Searching for the best lower bound from a fixed number of operators: 7 electrons in 5 orbitals of the radical CC#C[O]

The radical C₃H₃O (SMILES CC#C[O], with its heavy atoms numbered from the left). Its heavy atoms lie along y. Bond lengths in Å: C2–C3 1.25; C3–O 1.19. We keep 7 electrons in 5 atom-centred combinations of ROHF/cc-pVDZ orbitals of the doublet, and freeze the other 22. They are 1 = sp(O), 2 = pz(C3), 3 = pz(O), 4 = px(O), 5 = pz(C2).

Let a_p and b_p remove an up and a down electron from orbital p, and E_pq = a_p†a_q + b_p†b_q. Then H = Σ h_pq E_pq + ½ Σ (pq|rs) (E_pq E_rs − δ_qr E_ps) is defined by these rounded integrals, with h_pq = h_qp and (pq|rs) = (qp|rs) = (rs|pq). Any others are set to zero. That can drop small repulsion integrals, apart from their mean field, which we add to h. With that and the rounding, this H is only a model of the active space. Energies are in millihartree.
h11 = −4397, h22 = −2547, h33 = −4067, h44 = −3947, h55 = −1626, h23 = −157, h25 = −107, h35 = −12
(11|11) = 883, (11|22) = 330, (11|33) = 739, (11|44) = 679, (11|55) = 191, (22|22) = 662, (22|33) = 385, (22|44) = 393, (22|55) = 354, (33|33) = 806, (33|44) = 678, (33|55) = 212, (44|44) = 704, (44|55) = 225, (55|55) = 595
(12|12) = 4, (13|13) = 109, (14|14) = 90, (23|23) = 7, (24|24) = 4, (25|25) = 7, (34|34) = 36, (35|35) = 2
(11|23) = −15, (11|25) = −13, (11|35) = 15, (22|23) = −5, (22|25) = −13, (22|35) = −3, (33|23) = −4, (33|25) = −16, (33|35) = 14, (44|23) = −2, (44|25) = −15, (44|35) = 10, (55|23) = −11, (55|25) = −5, (55|35) = 10
(12|13) = −11, (13|15) = 4, (23|25) = −2, (23|35) = −2, (24|34) = 2

E₀ is the lowest energy of this finite-basis H for 7 electrons with total spin 1/2. ⟨H⟩ is linear in the moments γ_pq = ⟨E_pq⟩ and Γ(pq|rs) = ⟨E_pq E_rs⟩ − δ_qr γ_ps, the spin-free one- and two-electron reduced density matrices (RDMs). As H is real, we can take the state to be real, with γ_pq = γ_qp and Γ(pq|rs) = Γ(rs|pq) = Γ(qp|sr). Minimizing ⟨H⟩ over all values of the moments that meet a chosen set of necessary conditions is a semidefinite program, and gives a lower bound (the variational 2-RDM method, or bootstrap).

Our operators are the excitations E_pq, the triplet excitations M_pq = √6 b_p†a_q, the singlet pairs S_pq = b_q a_p + b_p a_q, the triplet pairs T_pq = √6 a_q a_p, the hole pairs S† and T†, and c_p = √2 a_p and c†. The square roots only clear fractions. Averaging a state over all directions of its spin leaves γ and Γ unchanged, so we always do so, for trial states too. Then γ and Γ determine the averages of our operators' products. Normal ordering gives
⟨E_pq†E_rs⟩ = δ_pr γ_qs + Γ(qp|rs)
⟨M_pq†M_rs⟩ = 3δ_pr γ_qs − Γ(qp|rs) − 2Γ(qs|rp)
⟨S_pq†S_rs⟩ = Γ(pr|qs) + Γ(ps|qr)
⟨T_pq†T_rs⟩ = Γ(pr|qs) − Γ(ps|qr)
⟨c_p†c_q⟩ = γ_pq
For holes, add 2δ_pq w_rs + 2δ_rs w_pq − δ_ps w_rq − δ_rq w_ps to each Γ(pq|rs), where w = δ − γ.

The N-representability conditions that we impose are:
- Sum rules, two for the number of electrons and one for the total spin: Σ γ_pp = 7, Σ_r Γ(pq|rr) = 6γ_pq and Σ Γ(pq|qp) = −12.
- Box bounds: 0 ≤ γ_pp ≤ 2, 0 ≤ Γ(pp|qq) ≤ 4, and any other γ is within ±1 and Γ within ±2.
- ⟨A†A⟩ ≥ 0 for each single operator A above.
- The square O†O has ⟨O†O⟩ ≥ 0 for every real combination O of the operators in a chosen basis, so that their moment matrix ⟨A†B⟩ is positive semidefinite. It has a block for each type of operator, and the constant 1 counts as type E. Complete blocks give the P (S, T), Q (S†, T†) and G (E, M) conditions.

This H is small enough to diagonalize, so we do that first. To make a trial state, we take the main kets of the exact lowest state, and optimize and round their amplitudes. This trial state, which we don't normalize, gives an upper bound. In its kets, pq creates the singlet pair a_p†b_q† + a_q†b_p†, pp creates a_p†b_p†, and a lone p creates a_p†.
ψ = 100|11 33 44 5⟩ + 71|11 33 44 2⟩ + 66|11 23 44 5⟩ − 65|11 22 44 3⟩ + 31|11 22 44 5⟩ − 31|11 25 44 3⟩ − 23|11 44 55 3⟩ − 7|11 44 55 2⟩ − 3|22 33 44 5⟩
Its energy is U ≈ −15331.306, and its correlation energy, counted from the determinant of its most occupied natural orbitals, is 22. The orbitals hold 2.00, 0.85, 1.40, 2.00 and 0.76 electrons, each rounded separately. By the gap we mean U minus the lower bound, and by a gain or loss a rise or fall of the lower bound. We also solve with complete blocks beforehand, and use that bound and E₀ to judge our progress and decide when to stop.

We start with the operators that act only within orbitals {1, 2, 3, 4}:
Block E: all but E15, E25, E35, E45, E51, E52, E53, E54 and E55
Block M: all but M15, M25, M35, M45, M51, M52, M53, M54 and M55
Block S: all but S15, S25, S35, S45 and S55
Block S†: all but S15†, S25†, S35†, S45† and S55†
Block T: all but T15, T25, T35 and T45
Block T†: all but T15†, T25†, T35† and T45†
Block c: all but c5
Block c†: all but c5†
The bound is then −15899.

We may add 9 operators, and want the smallest gap. We first choose them greedily. At each step we look for single operators or small groups that would rule out the current minimizer, and shortlist them, mainly by cheap estimates that use ψ. We try each candidate by solving again, and keep the one that raises the bound most per operator. Those that we show or work through are picked afterwards: the winner, and a sample that favours large gains and violations. Choices are made before rounding, and ties or very near ties are broken arbitrarily. Gains, losses and computed bounds follow from the rounded gaps, so a very small gain or loss shows as zero. Moments, matrix entries, weights and other diagnostics are each rounded from unrounded values, so they can disagree in the last digits, or show as zero when small. Numbers are computed in floating point unless they are called proved. Proved bounds are rounded outwards, and the windows between them come from the printed numbers, as do percentages. By the minimizer we mean the optimal moments, taken near their analytic centre if they aren't unique.

The dual solution is a certificate: it writes ⟨H⟩ as the bound plus nonnegative terms, such as weighted squares. A term's slack is its value in ψ, so the slacks add up to the gap and show where the bound, or ψ, falls short. In a tight certificate, an operator's square can therefore have a large weight only if the operator nearly annihilates ψ. A certificate's split into squares isn't unique, so squares that we quote in different places can come from different splits.

Step 1. The gap is 568. We try 38 candidates, and show 7.
Slack in each block or other part of the certificate, leaving out any that rounds to zero: box bounds 488, single operators 39, E 19, M 17, S† 2, T† 3.
Terms with most slack, taking at most one from each block: 297(1 − γ25) has 142; 21(2 + Γ(11|35)) has 40; 19(2 + Γ(33|35)) has 38.
(a) The minimizer has Γ(23|53) = 2 (−0.04 in ψ; coefficient −4 in ⟨H⟩, counting every term with this moment) and Γ(13|51) = −2 (0.06 in ψ; coefficient 8 in ⟨H⟩). For A = M53, B = M11 and C = M32,
⟨A†A⟩ = 3γ33 − 2Γ(33|55) − Γ(35|53) = 1.72
⟨A†B⟩ = −Γ(11|35) − 2Γ(13|51) = 6, ⟨B†B⟩ = 3γ11 − 3Γ(11|11) = 0
⟨A†C⟩ = −3Γ(23|53) = −6, ⟨B†C⟩ = −Γ(11|23) − 2Γ(12|31) = 0, ⟨C†C⟩ = 3γ22 − 2Γ(22|33) − Γ(23|32) = 0.26
So O = A − 0.8B + 0.8C has ⟨O†O⟩ = −17, against 3.4 in ψ.
Adding M53 would constrain Γ(11|35), Γ(33|35), Γ(22|35), Γ(25|33) and 5 more, whose box-bound terms have slack 40 + 38 + 32 + 23 + 62 = 195. It gains 91.
(b) The minimizer has γ35 = −1 (−0.06 in ψ; coefficient −24 in ⟨H⟩), γ25 = 1 (0.52 in ψ; coefficient −214 in ⟨H⟩), γ22 = 0.64, γ23 = 0.89, γ33 = 1.36 and γ55 = 1. For O = c2 − 0.9 c5 − 0.8 c3,
⟨O†O⟩ = γ22 + 0.81γ55 + 0.64γ33 − 1.8γ25 − 1.6γ23 + 1.44γ35 = 0.64 + 0.81 + 0.87 − 1.80 − 1.42 − 1.44 = −2.34, against 0.16 in ψ.
Adding c5 would constrain γ25 and γ35, whose box-bound terms have slack 142 + 27 = 169. It gains 244.
Gains from other candidates: E25 and E52 → 314; E35 → 126; E35 and E53 → 195; E51 → 26; S15† → 24.
We keep c5, which takes an electron from pz(C2). The new certificate has c5 in the square of c2 − 0.7 c5 − 0.39 c3, with weight 264.

Step 2. The gap is 324. We try 33 candidates, and show 13.
Slack by part: box bounds 241, single operators 8, E 30, M 6, S† 13, c 26.
(a) The minimizer has Γ(11|35) = −2 (−0.11 in ψ; coefficient 30 in ⟨H⟩), Γ(13|51) = −2 (0.06 in ψ; coefficient 8 in ⟨H⟩), γ35 = 0.48 (−0.06 in ψ; coefficient −24 in ⟨H⟩), γ33 = 1.09, γ55 = 1, Γ(11|33) = 2.17, Γ(11|55) = 2.00, Γ(13|31) = −1.08 and Γ(15|51) = −1.00. For O = M13 − M15,
⟨O†O⟩ = [3γ33 − 2Γ(11|33) − Γ(13|31)] + [3γ55 − 2Γ(11|55) − Γ(15|51)] − 2[3γ35 − 2Γ(11|35) − Γ(13|51)] = 0.01 + 0.00 − 14.88 = −14.87, against less than 0.1 in ψ.
Adding M15 would constrain Γ(13|51), Γ(13|15) and Γ(11|35), whose box-bound terms have slack 16 + 16 + 4 = 36. It gains 42.
(b) The minimizer has Γ(11|35) = −2 (−0.11 in ψ; coefficient 30 in ⟨H⟩) and γ35 = 0.48 (−0.06 in ψ; coefficient −24 in ⟨H⟩). For A = T13† and B = T15†,
⟨A†A⟩ = 6 − 3γ11 − 3γ33 + Γ(11|33) − Γ(13|31) = 0
⟨A†B⟩ = −3γ35 + Γ(11|35) − Γ(13|51) = −1.44, ⟨B†B⟩ = 6 − 3γ11 − 3γ55 + Γ(11|55) − Γ(15|51) = 0
So O = A + B has ⟨O†O⟩ = −2.9, against less than 0.01 in ψ.
Adding T15† would constrain Γ(13|51) and Γ(11|35), whose box-bound terms have slack 16 + 4 = 20. It gains 6.
(c) The minimizer has Γ(23|25) = 2 (0.20 in ψ; coefficient −4 in ⟨H⟩) and Γ(22|35) = 2 (−0.18 in ψ; coefficient −6 in ⟨H⟩). For A = M52, B = M23 and C = M32,
⟨A†A⟩ = 3γ22 − 2Γ(22|55) − Γ(25|52) = 1.83
⟨A†B⟩ = −3Γ(23|25) = −6, ⟨B†B⟩ = 3γ33 − 2Γ(22|33) − Γ(23|32) = 0.82
⟨A†C⟩ = −2Γ(22|35) − Γ(23|52) = −6, ⟨B†C⟩ = −3Γ(23|23) = −0.50, ⟨C†C⟩ = 3γ22 − 2Γ(22|33) − Γ(23|32) = 0.31
So O = A + 0.8B + 0.8C has ⟨O†O⟩ = −17, against 1.7 in ψ.
Adding M52 would constrain Γ(22|35), Γ(23|35), Γ(25|33), Γ(23|25) and 2 more, whose box-bound terms have slack 74 + 10 + 8 + 7 + 10 = 109. It gains 81.
Gains from other candidates: E25 → 67; E25 and E52 → 133; E35 → 75; E35 and E53 → 113; M51 → 20; M53 → 60; M55 → 2; S35 → 34; S35† → 38; S55† → 18.
We keep M52, which moves an electron from pz(C3) to pz(C2) and flips its spin. The new certificate has M52 in the square of M32 + 0.32 M22 + 0.27 M52 + 0.12 M33 + …, with weight 32, and its cross terms with M52 supply −16 of the coefficient −26 of Γ(22|25) in ⟨H⟩.

Step 3. The gap is 243.1. We try 39 candidates, and show 8.
(a) The minimizer has Γ(23|53) = 2 (−0.04 in ψ; coefficient −4 in ⟨H⟩) and Γ(13|51) = −2 (0.06 in ψ; coefficient 8 in ⟨H⟩). For A = M53, B = M11 and C = M32,
⟨A†A⟩ = 3γ33 − 2Γ(33|55) − Γ(35|53) = 1.21
⟨A†B⟩ = −Γ(11|35) − 2Γ(13|51) = 6, ⟨B†B⟩ = 3γ11 − 3Γ(11|11) = 0
⟨A†C⟩ = −3Γ(23|53) = −6, ⟨B†C⟩ = −Γ(11|23) − 2Γ(12|31) = 0, ⟨C†C⟩ = 3γ22 − 2Γ(22|33) − Γ(23|32) = 0.34
So O = A − 0.8B + 0.7C has ⟨O†O⟩ = −17, against 3.3 in ψ.
Adding M53 would constrain Γ(23|52), Γ(25|33), Γ(13|51), Γ(35|44) and 3 more, whose box-bound terms have slack 31 + 26 + 16 + 16 + 13 = 102. It gains 83.5.
(b) The minimizer has Γ(13|51) = −2 (0.06 in ψ; coefficient 8 in ⟨H⟩), Γ(11|35) = −2 (−0.11 in ψ; coefficient 30 in ⟨H⟩), γ11 = 2.00, γ55 = 0.99, Γ(11|11) = 2.00, Γ(33|55) = 1.15 and Γ(35|53) = −0.05. For O = M11 − 0.9 M35,
⟨O†O⟩ = [3γ11 − 3Γ(11|11)] + 0.81[3γ55 − 2Γ(33|55) − Γ(35|53)] + 1.8[Γ(11|35) + 2Γ(13|51)] = 0.00 + 0.58 − 10.80 = −10.22, against 0.8 in ψ.
Adding M35 would constrain Γ(23|52), Γ(25|33), Γ(13|51), Γ(35|44) and 3 more, whose box-bound terms have slack 31 + 26 + 16 + 16 + 13 = 102. It gains 54.8.
(c) The minimizer has Γ(33|35) = −2 (−0.01 in ψ; coefficient 28 in ⟨H⟩), γ33 = 1.15, γ35 = 0.21 and Γ(33|33) = 0.37. For O = S33† + 0.9 S35†,
⟨O†O⟩ = [4 − 4γ33 + 2Γ(33|33)] + 0.81[2 − γ33 − γ55 + Γ(33|55) + Γ(35|53)] + 1.8[2Γ(33|35) − 2γ35] = 0.14 + 0.78 − 7.96 = −7.04, against 0.44 in ψ.
Adding S35† would constrain Γ(25|33), Γ(13|15) and Γ(33|35), whose box-bound terms have slack 26 + 16 + 0 = 42. It gains 24.0.
Gains from other candidates: E25 → 72.5; E53 → 63.6; M15 → 46.8; S15† → 33.4; S45† → 2.4.
We keep M53, which moves an electron from pz(O) to pz(C2) and flips its spin. The new certificate has M53 in the square of M23 + 0.62 M53 − 0.57 M22 − 0.3 M11 + …, with weight 11, and its cross terms with M53 supply −27 of the coefficient −32 of Γ(25|33) in ⟨H⟩.

Step 4. The gap is 159.6. We try 36 candidates, and show 14.
Terms with most slack: the square of M23 + 0.88 M32 + 0.59 M53 + 0.36 M52 + … with weight 8.9 has 25; 20(2 − Γ(25|44)) has 19; 8.0(2 + Γ(13|15)) has 16.
(a) The minimizer has Γ(25|25) = −2 (0.08 in ψ; coefficient 7 in ⟨H⟩), Γ(25|52) = −0.77 (0.02 in ψ; coefficient 7 in ⟨H⟩), γ22 = 0.86 and γ55 = 0.95. For O = E25 + E52,
⟨O†O⟩ = [γ55 + Γ(25|52)] + [γ22 + Γ(25|52)] + 2Γ(25|25) = 0.18 + 0.09 − 4.00 = −3.73, against 1.8 in ψ.
Adding E25 and E52 would constrain Γ(25|44), Γ(11|25) and Γ(25|25), whose box-bound terms have slack 19 + 15 + 15 = 49. They gain 82.9, and separately they gain 21.6 and 28.6.
(b) The minimizer has Γ(35|44) = 2 (−0.11 in ψ; coefficient 20 in ⟨H⟩), Γ(11|35) = −2 (−0.11 in ψ; coefficient 30 in ⟨H⟩), γ11 = 2.00, γ33 = 1.24, γ44 = 1.96, Γ(11|11) = 2.00, Γ(11|44) = 3.92, Γ(35|53) = −0.11 and Γ(44|44) = 1.93. For O = E53 + 0.9 E11 − 0.9 E44,
⟨O†O⟩ = [γ33 + Γ(35|53)] + 0.81[γ11 + Γ(11|11)] + 0.81[γ44 + Γ(44|44)] + 1.8Γ(11|35) − 1.8Γ(35|44) − 1.62Γ(11|44) = 1.13 + 3.24 + 3.15 − 3.60 − 3.60 − 6.35 = −6.03, against 0.72 in ψ.
Adding E53 would constrain Γ(35|44) and Γ(11|35), whose box-bound terms have slack 10 + 2 = 12. It gains 30.0.
(c) The minimizer has Γ(11|35) = −2 (−0.11 in ψ; coefficient 30 in ⟨H⟩) and Γ(11|25) = 2 (1.05 in ψ; coefficient −26 in ⟨H⟩). For A = T12, B = T15 and C = T13,
⟨A†A⟩ = Γ(11|22) − Γ(12|21) = 2.56
⟨A†B⟩ = Γ(11|25) − Γ(12|51) = 3, ⟨B†B⟩ = Γ(11|55) − Γ(15|51) = 2.84
⟨A†C⟩ = Γ(11|23) − Γ(12|31) = 2.20, ⟨B†C⟩ = Γ(11|35) − Γ(13|51) = −3, ⟨C†C⟩ = Γ(11|33) − Γ(13|31) = 3.70
So O = A − B − 0.8C has ⟨O†O⟩ = −6.6, against 0.56 in ψ.
Adding T15 would constrain Γ(11|25) and Γ(11|35), whose box-bound terms have slack 15 + 2 = 17. It gains 15.6.
Gains from other candidates: E15 → 31.1; E35 → 20.1; E52 → 28.6; M15 → 31.3; M51 → 16.2; M55 → 16.8; S25† → 3.2; S35† → 34.6; S45† → 10.7; S55† → 16.2; T45† → 15.7.
We keep E25 and E52.

In tables, O combines the new operators, and perhaps some already in the basis, so that its square has a negative average at the minimizer.

Steps 5 to 8, showing only what we keep:
step | gap | add | O | ⟨O†O⟩ | in ψ | gain
5 | 76.7 | M15 | M15 − 0.8 M31 | −8.3 | 1.1 | 27.2
6 | 49.5 | M25 | M25 − 0.9 M22 − 0.8 M33 | −1.2 | 0.26 | 19.6
7 | 29.88 | E35 | E35 − 0.8 E25 | −2.6 | 0.92 | 16.95
8 | 12.93 | E53 | E35 + 0.9 E53 | −2.9 | 0.61 | 5.87

With 9 operators added, the bound is −15338.37 and the gap is 7.06.

Later choices can make earlier ones redundant, so we next try swaps. We take out each of the added operators in turn, try up to 20 likely others in its place, and list the best of them. For up to seven rounds we make the best swap, unless it gains very little. After the first round, a table may show only the best swap and a random sample of the others.

Swap 1. The gap is 7.06.
take out | gap without it | put in | gap then
E25 | 48.9 | M55 | 17.85
E35 | 26.07 | S55 | 12.80
E52 | 20.02 | S55 | 11.38
E53 | 12.93 | M35 | 8.54
M15 | 23.00 | S35† | 7.05
M25 | 17.11 | S55 | 13.44
M52 | 12.43 | S55 | 7.86
M53 | 7.46 | S55 | 4.64
c5 | 7.06 | S55 | 4.60
Without c5, the minimizer has Γ(55|55) = 0 (0.033 in ψ), Γ(35|35) = −0.061 (−0.028 in ψ; coefficient 2 in ⟨H⟩), Γ(25|35) = 0.044 (0.033 in ψ; coefficient 0 in ⟨H⟩), Γ(22|33) = 0.97, Γ(23|32) = 0.06, Γ(23|33) = 0.59 and Γ(33|33) = 0.84. For O = S55 − 0.5 S23 + 0.4 S33,
⟨O†O⟩ = 2Γ(55|55) + 0.25[Γ(22|33) + Γ(23|32)] + 0.32Γ(33|33) − 2Γ(25|35) + 1.6Γ(35|35) − 0.8Γ(23|33) = 0.000 + 0.258 + 0.269 − 0.088 − 0.098 − 0.472 = −0.131, against 0.006 in ψ.
We swap c5 for S55.

Swap 2. The gap is 4.60.
take out | gap without it | put in | gap then
E35 | 12.80 | S25 | 6.61
E52 | 11.38 | S25 | 5.01
E53 | 8.62 | S25 | 4.34
M15 | 20.54 | S35† | 4.58
M53 | 4.64 | S25 | 3.69
S55 | 7.06 | S25† | 5.43
Without M53, the minimizer has Γ(25|55) = 0.116 (0.089 in ψ; coefficient −10 in ⟨H⟩), Γ(25|25) = 0.054 (0.084 in ψ; coefficient 7 in ⟨H⟩), Γ(22|22) = 0.28, Γ(22|25) = 0.25, Γ(22|55) = 0.50, Γ(25|52) = 0.05 and Γ(55|55) = 0.023. For O = S55 − 0.6 S25 + 0.3 S22,
⟨O†O⟩ = 2Γ(55|55) + 0.36[Γ(22|55) + Γ(25|52)] + 0.18Γ(22|22) − 2.4Γ(25|55) + 1.2Γ(25|25) − 0.72Γ(22|25) = 0.046 + 0.198 + 0.050 − 0.278 + 0.065 − 0.180 = −0.099, against 0.009 in ψ.
We swap M53 for S25.

Swap 3. The gap is 3.69.
Terms with most slack: the square of E33 + 0.86 E44 + 0.74 E11 − 4.45 + … with weight 152 has 1.3; the square of M22 − 0.8 M11 − 0.75 M25 − 0.43 M23 + … with weight 26 has 1.1; the square of S23 − 0.87 S55 − 0.84 S22 − 0.54 S33 + … with weight 15 has 0.29.
take out | gap without it | put in | gap then
E52 | 5.91 | S35 | 4.09
E53 | 5.12 | S35 | 3.55
M15 | 36.0 | E15 | 3.67
S25 | 4.64 | S25† | 4.27
S55 | 6.42 | S25† | 4.86
Without E53, the minimizer has Γ(35|55) = 0.021 (0.07 in ψ; coefficient 20 in ⟨H⟩), Γ(22|55) = 0.49, Γ(23|55) = 0.602, Γ(25|52) = 0.05, Γ(25|53) = −0.190, Γ(25|55) = 0.088, Γ(33|55) = 1.01, Γ(35|53) = −0.70 and Γ(55|55) = 0.030. For O = S55 − 0.9 S25 + 0.9 S35,
⟨O†O⟩ = 2Γ(55|55) + 0.81[Γ(22|55) + Γ(25|52)] + 0.81[Γ(33|55) + Γ(35|53)] − 3.6Γ(25|55) + 3.6Γ(35|55) − 1.62[Γ(23|55) + Γ(25|53)] = 0.060 + 0.437 + 0.251 − 0.317 + 0.076 − 0.667 = −0.160, against 0.027 in ψ.
We swap E53 for S35.

Swap 4. The gap is 3.55.
take out | gap without it | put in | gap then
E52 | 5.93 | E53 | 4.09
M15 | 20.84 | E15 | 3.54
M25 | 10.24 | M35 | 5.04
M52 | 4.49 | M55 | 3.82
S25 | 12.15 | E53 | 4.60
Without M15, the minimizer has Γ(13|51) = −2 (0.06 in ψ; coefficient 8 in ⟨H⟩), γ33 = 1.40, γ35 = −0.07, γ55 = 0.76, Γ(13|31) = −1.40 and Γ(15|51) = −0.75. For O = E13 + E15,
⟨O†O⟩ = [γ33 + Γ(13|31)] + [γ55 + Γ(15|51)] + 2[γ35 + Γ(13|51)] = 0.00 + 0.01 − 4.14 = −4.13, against less than 0.01 in ψ.
We swap M15 for E15.

Swap 5. The gap is 3.54.
Slack by part: E 1.76, M 1.27, S 0.38, S† 0.13.
take out | gap without it | put in | gap then
E15 | 20.84 | M15 | 3.55
E25 | 22.89 | M35 | 12.47
E35 | 28.46 | E53 | 5.65
E52 | 5.92 | E53 | 4.08
M25 | 10.22 | M35 | 5.03
M52 | 4.47 | M55 | 3.81
S25 | 12.18 | E53 | 4.60
S35 | 5.09 | E53 | 3.67
S55 | 15.21 | E53 | 6.43
These swaps would gain very little, if anything, so we stop.

A greedy search favours the blocks that it has already opened. So for each block that lacks more than 5 operators at the start, we also try filling it first, and using the others only once it stops gaining. In both stages we undo any last steps that gain little per operator. These are the operators picked, with the gap after each:
Block E first: E25 and E52 → 254.0; E35 → 103.0; E53 → 50.6; E15 → 17.62; E51 → 17.34; M25 → 13.33; M52 → 7.43; S55 → 4.60.
Block M first: M25, M35, M52 and M55 → 169.7; M53 → 103.4; M15 → 73.9; M45 → 35.2; M54 → 33.5; S55 → 12.82.
We also try a beam search, with a tighter shortlist. It extends each basis by only its most promising candidates, and keeps the best four such bases of each size, counting those with equal gaps as one. It picks these, with the gap after each: E35 → 442; E25 and E52 → 103.0; E53 → 50.6; E15 → 17.62; M25 → 13.51; S55 → 8.95; S25 → 4.13; M52 → 3.67.

We can also work downwards, by completing blocks and then repeatedly dropping the new operators that the certificate needs least, until few enough are left:
blocks completed | new operators | gap with them all | left after pruning | gap
all | 38 | 1.213 | E35, M25, M52, M53, S25, S35, S55, S25†, S55† | 7.46

The best choice that we kept is E15, E25, E35, E52, M25, M52, S25, S35 and S55, with a gap of 3.54 against the greedy 7.06. It has 5 operators in common with the greedy choice.

Completing every block, which gives all of P, Q and G, would leave a gap of 1.213. Adding the T1 and T2 conditions as well, ⟨O†O + OO†⟩ ≥ 0 for every cubic O, would leave 0.060.

The sum-of-squares certificate for the conditions that we chose, rounded to rational numbers and verified in exact arithmetic, proves E₀ ≥ −15334.85. These are some of its main squares:
weight | operator | slack
177 | E33 + 0.85 E44 + 0.74 E11 − 4.08 + … | 1.10
109 | S33† + 0.47 S23† + 0.09 S22† | 0.08
37 | S22 − 0.6 S35 − 0.35 S25 − 0.24 S23 + … | 0.20
32 | M11 + 0.88 M22 − 0.53 M25 + 0.32 M32 + … | 0.95
8.8 | S23 − 0.79 S35 − 0.71 S33 + … | 0.06
7.3 | M22 − 0.6 M25 + 0.37 M32 − 0.35 M23 + … | 0.28
The operator S22† + 1.4 S23† puts an electron into the bonding combination of pz(C3) and pz(O), φ2 + 1.4φ3 (where φ_p is orbital p), which already holds 1.91 electrons. So its square averages to only 0.088 in ψ, against 1.2 for S22† alone.
To see why S35 and S22 go together, note that S35|11 33 44 5⟩ = −0.5 S22|11 22 44 3⟩. These kets have amplitudes 100 and −65 in ψ, so they cancel in S35 − 0.77 S22. Its square averages to 0.053 in ψ, against 0.33 for S35 alone.
Note that S23|11 23 44 5⟩ = S33|11 33 44 5⟩ and S23|11 25 44 3⟩ = −0.5 S33|11 33 44 5⟩. In ψ, |11 23 44 5⟩, |11 25 44 3⟩ and |11 33 44 5⟩ have amplitudes 66, −31 and 100, so they cancel in S23 − 0.81 S33. Its square averages to 0.21 in ψ, against 1.0 for S23 alone.

With the trial state, we have proved −15334.85 ≤ E₀ ≤ −15331.30, a window of 3.55, or 16% of ψ's correlation energy. Our earlier diagonalization gave E₀ ≈ −15331.36, so the lower bound is off by 3.49 and the upper by 0.06.